Exactly solvable pieces for the spin-1/2 Heisenberg model on the body-centred tetragonal lattice, J = (1, 1/3)

Spins 1/2 sit on the infinite body-centred tetragonal lattice (square layers, each over the squares' centres of the last). Its 3D cell has one site (A), and A(0,0,1) is A shifted by (0,0,1) cells. Each cell's six bonds form two symmetry classes:
class 1, J₁ = 1: A–A(0,0,1), A–A(1,−1,0) (in a layer, making sheets)
class 2, J₂ = 1/3: A–A(1,0,0), A–A(0,1,0), A–A(1,0,1), A–A(0,1,1) (between layers, making a connected net)
H = Σ J Sᵢ·Sⱼ counts each bond once, with ħ = 1. Bound the ground-state energy per site, e.

Decimal bounds are rounded outwards (lower ones down, upper ones up). Gaps and percentages come from the printed numbers.

Let cₖ be the mean of ⟨S·S⟩ over class k. The classes have 2 and 4 bonds per site, so e = 2c₁ + (4/3)c₂. An operator inequality on a small piece, averaged over its symmetry copies, constrains c₁ and c₂ in any state. Minimizing e under such constraints gives a lower bound. A piece's sites are numbered as listed, and a sum of spins shares its letter with its quantum number.

Single bonds allow −3/4 ≤ c₁, c₂ ≤ 1/4, so e ≥ −5/2, with the optimum c = (−3/4, −3/4).

Stars.
(a) On the four-arm star {A, A(0,0,1), A(0,0,−1), A(1,−1,0), A(−1,1,0)}, K = S₂+S₃+S₄+S₅ and T = S₁+K give S₁·K = (1/2)T(T+1) − (1/2)K(K+1) − 3/8, with minimum −3/2 at (K, T) = (2, 3/2) (next −1 at (1, 1/2), then 0 at (0, 1/2)). Its four bonds of class 1 give 4c₁ ≥ −3/2, which the last optimum's −3 violates.
(b) On the twelve-arm star {A, A(1,0,0), A(−1,0,0), A(0,1,0), A(0,−1,0), A(0,0,1), A(0,0,−1), A(1,−1,0), A(−1,1,0), A(1,0,1), A(−1,0,−1), A(0,1,1), A(0,−1,−1)}, K = S₂+…+S₁₃ and T = S₁+K give S₁·K = (1/2)T(T+1) − (1/2)K(K+1) − 3/8, with minimum −7/2 at (K, T) = (6, 11/2) (next −3 at (5, 9/2), then −5/2 at (4, 7/2)). Its four class-1 and eight class-2 bonds give 4c₁ + 8c₂ ≥ −7/2, which the last optimum's −9 violates.
By (a) and (b), e = (1/3)(4c₁) + (1/6)(4c₁ + 8c₂) ≥ −1/2 − 7/12 = −13/12, now at c = (−3/8, −1/4).

Simplices.
(c) On the triangle {A, A(1,0,0), A(0,1,0)}, T = S₁+S₂+S₃ gives S₁·S₂ + S₁·S₃ + S₂·S₃ = (1/2)T(T+1) − 9/8, with minimum −3/4 at T = 1/2 (next 3/4 at 3/2). Its bonds 2–3 (class 1) and 1–2, 1–3 (class 2) give c₁ + 2c₂ ≥ −3/4, which the last optimum's −7/8 violates.
By (a) and (c), e = (1/3)(4c₁) + (2/3)(c₁ + 2c₂) ≥ −1/2 − 1/2 = −1, now at c = (−3/8, −3/16).

Complete multipartite pieces.
(d) On the square pyramid {A, A(1,0,0), A(0,1,1), A(0,1,0), A(1,0,1)}, K = S₂+S₃, L = S₄+S₅ and T = S₁+K+L give S₁·K + S₁·L + K·L = (1/2)T(T+1) − (1/2)L(L+1) − (1/2)K(K+1) − 3/8, with minimum −2 at (K, L, T) = (1, 1, 1/2) (next −1 at (0, 1, 1/2)), up to swapping like groups of sites. Its bonds 2–4, 2–5, 3–4, 3–5 (class 1) and 1–2, 1–3, 1–4, 1–5 (class 2) give 4c₁ + 4c₂ ≥ −2, which the last optimum's −9/4 violates.
By (a) and (d), e = (1/6)(4c₁) + (1/3)(4c₁ + 4c₂) ≥ −1/4 − 2/3 = −11/12, now at c = (−3/8, −1/8).

Pieces with weighted inner bonds.
(e) On the 6-site piece {A, A(1,0,0), A(0,1,0), A(0,0,−1), A(1,−1,0), A(1,0,1)}, K = S₁+S₂, L = S₃+S₄+S₅+S₆ and T = K+L give K·L + 3S₁·S₂ = (1/2)T(T+1) − (1/2)L(L+1) + K(K+1) − 9/4, with minimum −9/4 at (K, L, T) = (0, 0, 0), (0, 1, 1), (0, 2, 2) and (1, 2, 1) (next −5/4 at (1, 1, 0)). Its bonds 1–4, 1–5, 2–3, 2–6 (class 1) and 1–2, 1–3, 1–6, 2–4, 2–5 (class 2), counted with their weights, give 4c₁ + 7c₂ ≥ −9/4, which the last optimum's −19/8 violates.
By (a) and (e), e = (13/42)(4c₁) + (4/21)(4c₁ + 7c₂) ≥ −13/28 − 3/7 = −25/28, now at c = (−3/8, −3/28).

Trial states give upper bounds.
Put A up, reversing with each step along the second or third axis. Then 2 of 2 and 2 of 4 bonds are antiparallel, so c = (−1/4, 0) and e ≤ −1/2 = −0.5.
On each antiparallel bond of class 1, with i up and j down, now apply exp(−2iθ SˣᵢSʸⱼ), and write s = sin θ, u = cos θ. These gates commute, and a partner of spin S shortens a site's mean spin by u^(2S). Summing 2S over a site's partners gives m = 4. With g = uᵐ⁻¹, a gated bond's ⟨S·S⟩ is multiplied by gᵢgⱼ + s(gᵢ + gⱼ), and any other's by u^(2S) for each partner that its ends don't share:
  c₁ = −(1/4)u⁶ − (1/2)su³
  c₂ = 0
At s = 0.27, c ≈ (−0.3197, 0) and e ≤ −0.6394.
Or isolate the square {A, A(1,−1,1), A(0,0,1), A(1,−1,0)}, repeated by (1,0,0), (1,−2,0) and (0,1,2). Rotation-averaged ground states make all other bonds vanish. On {A, A(1,−1,1), A(0,0,1), A(1,−1,0)}, K = S₁+S₂, L = S₃+S₄ and T = K+L give K·L = (1/2)T(T+1) − (1/2)L(L+1) − (1/2)K(K+1), with minimum −2 at (K, L, T) = (1, 1, 0). So e ≤ (−2)/4 = −1/2 = −0.5.

Each row keeps the pieces above it, except in the last column. Gaps run from the exact fractions above to the −0.6394 of the gated state, relative to its magnitude.
pieces added | inequalities kept for these pieces (the strongest for each left side) | e ≥ | gap | e ≥ from these and single bonds
single bonds | 4 | −2.5000 | 291% | −2.5000
stars | 7 | −1.0834 | 69% | −1.0834
simplices | 1 | −1.0000 | 56% | −1.5000
complete multipartite pieces | 6 | −0.9167 | 43% | −1.0000
pieces with weighted inner bonds | 59 | −0.8929 | 40% | −0.9109
The last column also rests on:
  4c₁ ≥ −2, from equal weights on the square {A, A(1,−1,1), A(0,0,1), A(1,−1,0)} (opposite corners first)
  9c₁ + 5c₂ ≥ −4, from weights 3 (1–2, 1–3, 1–4, 1–5) and 1 (3–4, 3–5) on the 5-site piece {A, A(0,0,1), A(1,0,0), A(0,0,−1), A(1,−1,0)}
  for simplices, e = (4/3)c₁ + (2/3)(c₁ + 2c₂) ≥ −1 − 1/2 = −3/2
  for complete multipartite pieces, e = (1/6)(4c₁) + (1/3)(4c₁ + 4c₂) ≥ −1/3 − 2/3 = −1
  for pieces with weighted inner bonds, e = (26/129)(9c₁ + 5c₂) + (2/43)(4c₁ + 7c₂) ≥ −104/129 − 9/86 = −235/258
Of the inequalities kept in all rows together, 66 aren't printed above, as no bound in the table needs them.

So −0.8929 ≤ e ≤ −0.6394. The gated state leaves slack 0.2212 in (a) and 0.9712 in (e). Multiplied by 13/42 and 4/21, that is 27% and 73% of the gap of 0.2535. With e ≤ −0.6394, single bonds and the lettered inequalities force −0.375 ≤ c₁ ≤ −0.170; −0.225 ≤ c₂ ≤ 0.083.

Varying J₂ alone also uses:
  4c₁ + 16c₂ ≥ −4, from weights 2 (1–2, 1–3, 1–4, 1–5, 1–6, 1–7, 1–8, 1–9) and 1 (2–3, 4–5, 6–7, 8–9) on the four-triangle windmill {A, A(1,0,0), A(1,0,1), A(−1,0,0), A(−1,0,−1), A(0,1,0), A(0,1,1), A(0,−1,0), A(0,−1,−1)}
The bound is then a broken line:
J₂ | optimal c | e ≥
0 to 7/8 | (−3/8, −3/28) | −3/4 − (3/7)J₂
7/8 to 2 | (−2/9, −7/36) | −4/9 − (7/9)J₂